A one-dimensional atom A₂BC with contact forces

The real line holds two bosons A of mass 2 and charge −1, one particle B of mass 5 and charge −1 and a fixed centre C of charge 4. H = Σpᵢ²/2mᵢ + Σgᵢⱼδ(xᵢ − xⱼ) over six pairs (ħ = 1), with the charges' products g(AA) = 1, g(AB) = 1, g(AC) = −4 and g(BC) = −4. Is A₂BC stable, and where is the bottom E of its spectrum?

Decimal bounds, including those on the margin of stability, are rounded outwards (lower ones down, upper ones up). Percentages come from the printed bounds.

A pair of reduced mass μ has the cusp exp(−κ|x|), with κ = −μg: κ(AA) = −1 × 1 = −1, κ(AB) = −1 × 10/7 = −10/7, κ(AC) = 4 × 2 = 8 and κ(BC) = 4 × 5 = 20. So AC is bound at −½ × 8 × 4 = −16 and BC is bound at −½ × 20 × 4 = −40.

Share each particle's kinetic energy equally among its attractive pairs (one for A, one for B), which then have reduced masses μ(AC) = 2 and μ(BC) = 5. Dropping the AA and AB repulsion leaves E ≥ −Σμg²/2 = −72.

Barta: E is at least the least Hψ/ψ of any positive ψ. The product ψ of the six cusps cancels every δ, and decays in each gap at the rate a = Σκ of the pairs spanning it. With vᵢ = −∂ᵢ ln ψ/mᵢ, the six orderings up to reflection have
ordering | a | v | Hψ/ψ = −Σ½mv² | probability, rounded to sum to 1
AABC | 39/7, 92/7, 36 | −39/14, −53/14, −32/7, 0 | −1521/196 − 2809/196 − 2560/49 = −7285/98 | 0.1223
AACB | 39/7, 92/7, 120/7 | −39/14, −53/14, 0, 24/7 | −1521/196 − 2809/196 − 1440/49 = −5045/98 | 0.2567
ABAC | 39/7, 179/7, 36 | −39/14, −4, −73/14, 0 | −1521/196 − 40 − 5329/196 = −7345/98 | 0.0628
ABCA | 39/7, 179/7, 39/7 | −39/14, −4, 0, 39/14 | −1521/196 − 40 − 1521/196 = −5441/98 | 0.4059
ACAB | 39/7, 179/7, 120/7 | −39/14, 0, 59/14, 24/7 | −1521/196 − 3481/196 − 1440/49 = −5381/98 | 0.1319
BAAC | 120/7, 179/7, 36 | −24/7, −59/14, −73/14, 0 | −1440/49 − 3481/196 − 5329/196 = −7285/98 | 0.0204
The least value, in ABAC, proves E ≥ −7345/98 ≥ −74.9490. The probabilities go as 1/Πa, and averaging with their unrounded values gives E ≤ −58.3070.

The v need not be a gradient. Squaring ∂ᵢ + mᵢvᵢ proves E ≥ −max Σ½mv² whenever the separation speeds of two neighbours, before and after their exchange, add up to at least −2g: −2 for AA, −2 for AB, 8 for AC and 8 for BC. The centre C keeps v = 0. The optimum rounds to this, with v reversed and negated in mirror images.
ordering | v | Σ½mv²
AABC | −2.33, −3.33, −4.11, 0 | 58.74805
AACB | −2.7, −3.7, 0, 3.89 | 58.81025
ABAC | −2.36, −3.51, −4.73, 0 | 58.74275
ABCA | −2.84, −4, 0, 3.27 | 58.7585
ACAB | −3.21, 0, 4.3, 3.46 | 58.7231
BAAC | −2.94, −3.79, −4.79, 0 | 58.9172
In ABCA, for instance, AB has −1.16 − 0.84 = −2 with BACA, BC has 4 + 4 = 8 with ACBA and CA has 3.27 + 4.73 = 8 with ABAC. Hence E ≥ −58.9172.

For an upper bound, let the rate in a gap depend freely on the two groups that it separates: a = 5.9 for A–ABC, 17.9 for B–A₂C, 34.7 for C–A₂B, 13.1 for A₂–BC and 25.7 for AB–AC.
ordering | probability, rounded to sum to 1 | v | Σ½mv² | contacts Σga
AABC | 0.1315 | −2.95, −3.6, −4.32, 0 | 68.32 | 5.9 + 13.1 − 138.8 = −119.8
AACB | 0.2550 | −2.95, −3.6, 0, 3.58 | 53.70 | 5.9 − 52.4 − 71.6 = −118.1
ABAC | 0.0671 | −2.95, −3.96, −4.5, 0 | 68.16 | 5.9 + 25.7 − 138.8 = −107.2
ABCA | 0.3943 | −2.95, −3.96, 0, 2.95 | 56.61 | 5.9 − 102.8 − 23.6 = −120.5
ACAB | 0.1300 | −2.95, 0, 3.9, 3.58 | 55.95 | −23.6 − 102.8 + 17.9 = −108.5
BAAC | 0.0221 | −3.58, −3.9, −4.5, 0 | 67.50 | 17.9 + 25.7 − 138.8 = −95.2
The unrounded entries give E ≤ −58.4471, and sums of 3, 8 and 24 such functions, with identical particles told apart and then symmetrized, give −58.4941, −58.5411 and −58.5793 (1.3 s).

Against E ≤ −58.5793, relative gaps are 23% for shared kinetic energy, 28% for Barta and 0.32% for the unrounded v, whose bound is −58.7682 (20 ms). Dropping the AA repulsion lowers that to −61.751. Dropping the AB repulsion lowers that to −68.366. Uncertified, the optimum's multipliers (and the trial state) give probability 0.374 (0.388) to ABCA, 0.249 (0.252) to AACB and 0.152 (0.141) to AABC, the trial state's three likeliest orderings, while ⟨δ⟩ is 2.60 (2.74) for AA, 4.21 (4.36) for AB, 6.42 (6.43) for AC and 19.29 (19.32) for BC.

The same bound on the fragments gives thresholds of at least −50.8542 for A + ABC, −40 for A₂ + BC, at least −28.3756 for B + A₂C, −16 for AB + AC and 0 for C + A₂B. So A₂BC is stable, by at least 7.7251, or about 13% of |E|.